Solvable potentials from below for a cubic-plus-quartic potential on the line

(a) A particle on the line has H = −d²/dx² + V with V = x⁴/2 + 9|x|³ (ħ²/2m = 1). E₀ < E₁ < … are its levels among odd states. Bound the first levels from below, each by its own solvable potential, and enclose the spacing E₁ − E₀.
(b) As in (a), with V = 9x⁴ + 9|x|³.

Bounds are rounded outwards (lower ones down, upper ones up). Percentages and bounds on E₁ − E₀ come from the rounded numbers as printed.

(a) Writing ψ = xf(|x|) makes f a radial function in 3 dimensions, with ∇²f = f″ + 2f′/x and weight x². Below, x stands for |x|.

By the min–max principle, V ≥ V₀ + C everywhere puts each level at least C above the matching level of V₀. The best V₀ can differ for each n.

Level n = 0. The harmonic potential V₀ = 9x² has levels eₙ = 3(4n + 3). Since
  V − V₀ + 4/3 = x⁴/2 + 9x³ − 9x² + 4/3 = (x − 2/3)²(x²/2 + 29x/3 + 25/9) + (8/9)(x − 1/3)² ≥ 0
min–max gives E₀ ≥ 9 − 4/3 = 23/3.

Level n = 1. The harmonic potential V₀ = 49x²/4 has levels eₙ = (7/2)(4n + 3). Since
  V − V₀ + 16/5 = x⁴/2 + 9x³ − 49x²/4 + 16/5 = (x − 4/5)²(x²/2 + 49x/5 + 17/25) + (243/100)(x − 16/15)² ≥ 0
min–max gives E₁ ≥ 49/2 − 16/5 = 213/10.

Level n = 2. The harmonic potential V₀ = 16x² has levels eₙ = 4(4n + 3). Since
  V − V₀ + 133/20 = x⁴/2 + 9x³ − 16x² + 133/20 = (x − 11/10)²(x²/2 + 101x/10 + 2053/1400) + (726/175)(x − 477/440)² ≥ 0
min–max gives E₂ ≥ 44 − 133/20 = 747/20.

Upper bounds. The eigenvalues of H on any two-dimensional subspace, its Ritz values, lie above E₀ and E₁ in turn. Take φ = x² e^(−5x) and the orthogonal χ = (x − 7/10)φ. Matrix elements are taken as (g, Hh) = ∫(g′h′ + Vgh). Averaging over the normalized φ², ⟨xⁿ⁺¹⟩/⟨xⁿ⟩ = (n + 7)/10, so ⟨1/x²⟩ = 10/3, ⟨1/x⟩ = 5/3, ⟨x⟩ = 7/10, ⟨x²⟩ = 14/25, ⟨x³⟩ = 63/125, ⟨x⁴⟩ = 63/125, ⟨x⁵⟩ = 693/1250 and ⟨x⁶⟩ = 2079/3125. Then
  (φ, Hφ) = ⟨x⁴/2 + 9x³ + 25 − 20/x + 4/x²⟩ = 63/250 + 567/125 + 25 − 100/3 + 40/3 = 2447/250
  (φ, Hχ) = ⟨x⁵/2 + 173x⁴/20 − 63x³/10 + 25x − 85/2 + 20/x − 14/(5x²)⟩ = 693/2500 + 10899/2500 − 3969/1250 + 35/2 − 85/2 + 100/3 − 28/3 = 577/1250
  (χ, Hχ) = ⟨x⁶/2 + 83x⁵/10 − 2471x⁴/200 + 441x³/100 + 25x² − 65x + 225/4 − 91/(5x) + 49/(25x²)⟩ = 2079/6250 + 57519/12500 − 155673/25000 + 27783/12500 + 14 − 91/2 + 225/4 − 91/3 + 98/15 = 46997/25000
  ‖χ‖² = ⟨x² − 7x/5 + 49/100⟩ = 14/25 − 49/50 + 49/100 = 7/100
The Ritz values solve (E − 2447/250)(E − 46997/1750) = 332929/109375, so E₀ ≤ 32063/1750 − √((7467/875)² + 332929/109375) < 9.7 and E₁ ≤ 32063/1750 + √((7467/875)² + 332929/109375) < 27.1.

So 7.6 ≤ E₀ ≤ 9.7 and 21.3 ≤ E₁ ≤ 27.1, which gives 11.6 ≤ E₁ − E₀ ≤ 19.5. Numerically (not certified) the levels are 8.47, 23.53 and 40.63, so the lower bounds 7.6, 21.3 and 37.3 miss by 5.8%, 15% and 22% of the first spacing.

(b) Level n = 0. The harmonic potential V₀ = 16x² has levels eₙ = 4(4n + 3). Since
  V − V₀ + 11/4 = 9x⁴ + 9x³ − 16x² + 11/4 = x(x − 2/3)²(9x + 21) + 8(x − 7/12)² + 1/36 ≥ 0
min–max gives E₀ ≥ 12 − 11/4 = 37/4.

Level n = 1. The harmonic potential V₀ = 25x² has levels eₙ = 5(4n + 3). Since
  V − V₀ + 8 = 9x⁴ + 9x³ − 25x² + 8 = x(x − 5/6)²(9x + 24) + (35/4)(x − 20/21)² + 4/63 ≥ 0
min–max gives E₁ ≥ 35 − 8 = 27.

Level n = 2. The harmonic potential V₀ = 121x²/4 has levels eₙ = (11/2)(4n + 3). Since
  V − V₀ + 99/8 = 9x⁴ + 9x³ − 121x²/4 + 99/8 = (x − 1)²(9x² + 27x + 9/4) + (25/2)(x − 9/10)² ≥ 0
min–max gives E₂ ≥ 121/2 − 99/8 = 385/8.

Upper bounds. Take φ = x² e^(−6x) and the orthogonal χ = (x − 7/12)φ. Averaging over the normalized φ², ⟨xⁿ⁺¹⟩/⟨xⁿ⟩ = (n + 7)/12, so ⟨1/x²⟩ = 24/5, ⟨1/x⟩ = 2, ⟨x⟩ = 7/12, ⟨x²⟩ = 7/18, ⟨x³⟩ = 7/24, ⟨x⁴⟩ = 35/144, ⟨x⁵⟩ = 385/1728 and ⟨x⁶⟩ = 385/1728. Then
  (φ, Hφ) = ⟨9x⁴ + 9x³ + 36 − 24/x + 4/x²⟩ = 35/16 + 21/8 + 36 − 48 + 96/5 = 961/80
  (φ, Hχ) = ⟨9x⁵ + 15x⁴/4 − 21x³/4 + 36x − 51 + 20/x − 7/(3x²)⟩ = 385/192 + 175/192 − 49/32 + 21 − 51 + 40 − 56/5 = 89/480
  (χ, Hχ) = ⟨9x⁶ − 3x⁵/2 − 119x⁴/16 + 49x³/16 + 36x² − 78x + 225/4 − 91/(6x) + 49/(36x²)⟩ = 385/192 − 385/1152 − 4165/2304 + 343/384 + 14 − 91/2 + 225/4 − 91/3 + 98/15 = 6553/3840
  ‖χ‖² = ⟨x² − 7x/6 + 49/144⟩ = 7/18 − 49/72 + 49/144 = 7/144
The Ritz values solve (E − 961/80)(E − 19659/560) = 7921/11200, so E₀ ≤ 13193/560 − √((3233/280)² + 7921/11200) < 12.0 and E₁ ≤ 13193/560 + √((3233/280)² + 7921/11200) < 35.2.

So 9.2 ≤ E₀ ≤ 12.0 and 27.0 ≤ E₁ ≤ 35.2, which gives 15.0 ≤ E₁ − E₀ ≤ 26.0. Numerically (not certified) the levels are 10.47, 30.46 and 54.16, so the lower bounds 9.2, 27.0 and 48.1 miss by 6.4%, 17% and 30% of the first spacing.